A rank-one comparison for the transverse-field Ising model on a graph of six sites and seven bonds

Each site has a spin ½ with Pauli matrices X, Y, Z, and a string is a product of these. Enclose the lowest eigenvalue E₀ of
  (a) H = Z₁Z₂ + 2Z₁Z₃ + 2Z₂Z₄ + 2Z₃Z₄ + 2Z₃Z₅ + 2Z₄Z₅ + Z₅Z₆ − 3X₁ − 3X₂ − 2X₃ − 2X₄ − 3X₅ − 3X₆
  (b) H = 2Z₁Z₂ − Z₁Z₃ − Z₂Z₄ + Z₃Z₄ − Z₃Z₅ − Z₄Z₅ + 2Z₅Z₆ − 2X₁ − 2X₂ − 3X₃ − 3X₄ − 2X₅ − 2X₆
  (c) H = Z₁Z₂ + 2Z₁Z₃ + 2Z₂Z₄ + Z₃Z₄ + Z₃Z₅ + Z₄Z₅ + Z₅Z₆ − 5X₁ − 5X₂ − 5X₃ − 5X₄ − 5X₅ − 5X₆

Bounds, including intermediate ones, are rounded outwards (lower ones down, upper ones up). Percentages come from the rounded numbers as printed.

(a) Write H = T + V, with T the field. Flipping all spins changes neither. In the Z basis and in binary order from all up, with the first spin kept up, V = 12, 10, 2, 4, 0, −2, −2, 0, 0, −2, −2, 0, −4, −6, 2, 4, 6, 4, −4, −2, 2, 0, 0, 2, −6, −8, −8, −6, −2, −4, 4, 6. Adding the two minima gives E₀ ≥ −16 − 8 = −24.

By Perron–Frobenius the ground state is even under that flip, and an even excitation of T's ground state φ reverses at least two X's. In the even sector, T's lowest level is −16 and its next is Δ = 2(2 + 2) = 8 higher, so there T ≥ −8 − 8|φ⟩⟨φ|. With D = V + 10.53, this gives H + 18.53 ≥ D − Δ|φ⟩⟨φ|. As D is positive, the right side is nonnegative just when ⟨φ|D⁻¹|φ⟩ ≤ 1/Δ, and φ weights all configurations equally. Counting equal values of V together, 32⟨φ|D⁻¹|φ⟩ is
  2/2.53 + 3/4.53 + 3/6.53 + 6/8.53 + 6/10.53 + 4/12.53 + 4/14.53 + 2/16.53 + 1/20.53 + 1/22.53 ≤ 3.9940 ≤ 32/8,
which proves E₀ ≥ −18.53.

For an upper bound, start from the state with X₁ = X₂ = X₃ = X₄ = X₅ = X₆ = 1. With c = cos θ and s = sin θ, U = exp(iθG/2) has U†PU = cP + i·sPG if P anticommutes with G. Apply U in turn for
  G = Y₃Z₄, c₁ = 15/17, s₁ = −8/17
  G = Y₁Z₃, c₂ = 12/13, s₂ = −5/13
  G = Y₂Z₄, c₃ = 12/13, s₃ = −5/13
  G = Y₃Z₅, c₄ = 24/25, s₄ = −7/25
Only products of the fixed strings have nonzero means in the starting state, so ⟨Z₁Z₂⟩ = s₁s₂s₃ = −200/2873, ⟨Z₁Z₃⟩ = s₂c₄ = −24/65, ⟨Z₂Z₄⟩ = s₃ = −5/13, ⟨Z₃Z₄⟩ = s₁c₄ = −192/425, ⟨Z₃Z₅⟩ = c₁c₂s₄ = −252/1105, ⟨Z₄Z₅⟩ = ⟨Z₅Z₆⟩ = 0, ⟨X₁⟩ = c₂ = 12/13, ⟨X₂⟩ = c₃ = 12/13, ⟨X₃⟩ = c₁c₂c₄ = 864/1105, ⟨X₄⟩ = c₁c₃ = 180/221, ⟨X₅⟩ = c₄ = 24/25, ⟨X₆⟩ = 1. This gives ⟨H⟩ = −200/2873 + 2·(−24/65) + 2·(−5/13) + 2·(−192/425) + 2·(−252/1105) − 3·(12/13) − 3·(12/13) − 2·(864/1105) − 2·(180/221) − 3·(24/25) − 3 ≤ −17.5481.

Hence −18.53 ≤ E₀ ≤ −17.5481, a gap of 63% of the trial energy's depth below the lowest level of the field alone (at −16). Numerically (uncertified) E₀ ≈ −17.9308, so the lower bound has 61% of the slack.

(b) Now V = 1, −3, 1, 5, 3, −1, −1, 3, 3, −1, −1, 3, 9, 5, 1, 5, −1, −5, −1, 3, −3, −7, −7, −3, 1, −3, −3, 1, 3, −1, −5, −1. Adding the two minima gives E₀ ≥ −14 − 7 = −21.

In the even sector, T's lowest level is −14 and its next is Δ = 2(2 + 2) = 8 higher, so there T ≥ −6 − 8|φ⟩⟨φ|. With D = V + 9.75, this gives H + 15.75 ≥ D − Δ|φ⟩⟨φ|. Then 32⟨φ|D⁻¹|φ⟩ is
  2/2.75 + 2/4.75 + 5/6.75 + 8/8.75 + 5/10.75 + 6/12.75 + 3/14.75 + 1/18.75 ≤ 3.9958 ≤ 32/8,
which proves E₀ ≥ −15.75.

For an upper bound, take these blocks side by side (unnormalized, with Z = 1 on ↑):
  2|↑↑↑⟩ + 2|↑↑↓⟩ + 4|↑↓↑⟩ + 3|↑↓↓⟩ + 3|↓↑↑⟩ + 4|↓↑↓⟩ + 2|↓↓↑⟩ + 2|↓↓↓⟩ on sites 1, 2 and 3, with ⟨X₁⟩ = ⟨X₂⟩ = 28/33, ⟨Z₂⟩ = ⟨Z₃⟩ = 0, ⟨X₃⟩ = 32/33, ⟨Z₁Z₂⟩ = −17/33, ⟨Z₁Z₃⟩ = 7/33
  2|↑↑↑⟩ + 4|↑↑↓⟩ + 3|↑↓↑⟩ + 2|↑↓↓⟩ + 2|↓↑↑⟩ + 3|↓↑↓⟩ + 4|↓↓↑⟩ + 2|↓↓↓⟩ on sites 4, 5 and 6, with ⟨X₄⟩ = 32/33, ⟨Z₄⟩ = ⟨Z₅⟩ = 0, ⟨X₅⟩ = ⟨X₆⟩ = 28/33, ⟨Z₄Z₅⟩ = 7/33, ⟨Z₅Z₆⟩ = −17/33
A term's mean is the product of its parts' means in the blocks. This gives ⟨H⟩ = 2·(−17/33) − 7/33 − 7/33 + 2·(−17/33) − 2·(28/33) − 2·(28/33) − 3·(32/33) − 3·(32/33) − 2·(28/33) − 2·(28/33) = −166/11 ≤ −15.0909.

Hence −15.75 ≤ E₀ ≤ −15.0909, a gap of 60% of the trial energy's depth below the lowest level of the field alone (at −14). Numerically E₀ ≈ −15.4322, so the upper bound has 52% of the slack.

(c) Now V = 9, 7, 3, 5, 1, −1, −1, 1, 1, −1, −1, 1, −3, −5, −1, 1, 3, 1, −3, −1, 3, 1, 1, 3, −5, −7, −7, −5, −1, −3, 1, 3. Adding the two minima gives E₀ ≥ −30 − 7 = −37.

In the even sector, T's lowest level is −30 and its next is Δ = 2(5 + 5) = 20 higher, so there T ≥ −10 − 20|φ⟩⟨φ|. With D = V + 20.66, this gives H + 30.66 ≥ D − Δ|φ⟩⟨φ|. Then 32⟨φ|D⁻¹|φ⟩ is
  2/13.66 + 3/15.66 + 3/17.66 + 7/19.66 + 9/21.66 + 5/23.66 + 1/25.66 + 1/27.66 + 1/29.66 ≤ 1.5996 ≤ 32/20,
which proves E₀ ≥ −30.66.

For an upper bound, take these blocks side by side:
  4|↑↑⟩ + 5|↑↓⟩ + 5|↓↑⟩ + 4|↓↓⟩ on sites 1 and 3, with ⟨X₁⟩ = ⟨X₃⟩ = 40/41, ⟨Z₁⟩ = ⟨Z₃⟩ = 0, ⟨Z₁Z₃⟩ = −9/41
  4|↑↑⟩ + 5|↑↓⟩ + 5|↓↑⟩ + 4|↓↓⟩ on sites 2 and 4, with ⟨X₂⟩ = ⟨X₄⟩ = 40/41, ⟨Z₂⟩ = ⟨Z₄⟩ = 0, ⟨Z₂Z₄⟩ = −9/41
  |↑↑⟩ + |↑↓⟩ + |↓↑⟩ + |↓↓⟩ on sites 5 and 6, with ⟨X₅⟩ = ⟨X₆⟩ = 1, ⟨Z₅⟩ = ⟨Z₅Z₆⟩ = 0
This gives ⟨H⟩ = 2·(−9/41) + 2·(−9/41) − 5·(40/41) − 5·(40/41) − 5·(40/41) − 5·(40/41) − 5 − 5 = −1246/41 ≤ −30.3902.

Hence −30.66 ≤ E₀ ≤ −30.3902, a gap of 69% of the trial energy's depth below the lowest level of the field alone (at −30). Numerically E₀ ≈ −30.6451, so the upper bound has 94% of the slack.